A particle in a convex triangle

The vertices are A(0, 0), B(5, 0) and C(2, 3). Bound the lowest eigenvalue λ of the continuum −∇² with hard walls.

Bounds are rounded outwards (lower ones down, upper ones up), and mean energies are rounded up. Gaps come from the printed bounds.

Each side has a linear function d that vanishes on it, and a point's distance from it is d/|∇d|.

side | function | length | value at (2, 1) | length/distance
AB | d₁ = y | 5 | 1 | 5
BC | d₂ = 5 − x − y | 3√2 | 2 | 3
CA | d₃ = 3x − 2y | √13 | 4 | 13/4

The area is S = 7.5, the perimeter P = 12.8482, and the last column adds up to Q = 11.250. As 5d₁ + 3d₂ + d₃ = 15, the inradius is R ≤ 15/(5 + 3√2 + √13) ≤ 1.168. With j = 2.4048255… the first zero of J₀, the classical inequalities for convex regions give:

name | inequality | bound
Hersch | λ ≥ (π/2R)² | 1.808
Makai | λ ≥ (πP/4S)² | 1.810
Faber–Krahn | λ ≥ πj²/S | 2.422
Pólya–Szegő | λ ≤ j²Q/2S | 4.338
Pólya | λ ≤ (πP/2S)² | 7.242

Next, |∇ψ|² = (5/56)(∂xψ − 3∂yψ)² + (6/35)(2∂xψ + ∂yψ)² + (1/40)(3∂xψ − ∂yψ)². The longest chords in these directions are 1×(1, −3) (between C and (3, 0)), (5/3)×(2, 1) (between A and (10/3, 5/3)) and (15/11)×(3, −1) (between B and (10/11, 15/11)). On a chord t×v, the squared derivative along v costs at least π²/t², so λ ≥ π²(5/56 + 54/875 + 121/9000) ≥ 1.623.

Barta's bound is the infimum of −∇²φ/φ for a positive φ. With φ = d₁ d₂ d₃ that ratio is

2/(d₁d₂) + 4/(d₁d₃) + 2/(d₂d₃).

Exact Bernstein coefficients on 20 triangles show it to be at least 2.12. At (2.2, 1.3), where d = (1.3, 1.5, 4), it is 2.128. This bound is below Faber–Krahn's.

Crouzeix–Raviart elements prove λ₂ ≥ 6.54, so Temple's bound is mean − variance/(6.54 − mean). The trial states are d₁d₂d₃ times a polynomial. The mean energy and variance below belong to the polynomial that is best for Temple, and Rayleigh's upper bound has its own.

degree | terms | mean | variance | Temple | Rayleigh | gap/Rayleigh | time
0 | 1 | 3.485 | 6.41 | 1.386 | 3.485 | 60% | 5 ms
1 | 3 | 3.360 | 4.266 | 2.018 | 3.359 | 40% | 6 ms
2 | 6 | 3.206 | 0.289 | 3.119 | 3.175 | 1.8% | 10 ms
4 | 15 | 3.1661 | 0.018 | 3.1607 | 3.1619 | 0.038% | 20 ms
6 | 28 | 3.161818 | 0.000488 | 3.161673 | 3.161772 | 0.0031% | 30 ms
8 | 45 | 3.161771 | 0.000103 | 3.161740 | 3.161771 | 0.00098% | 40 ms

Lehmann–Goerisch with 286 quintic finite-element functions gives 3.16177022 ≤ λ ≤ 3.16177055.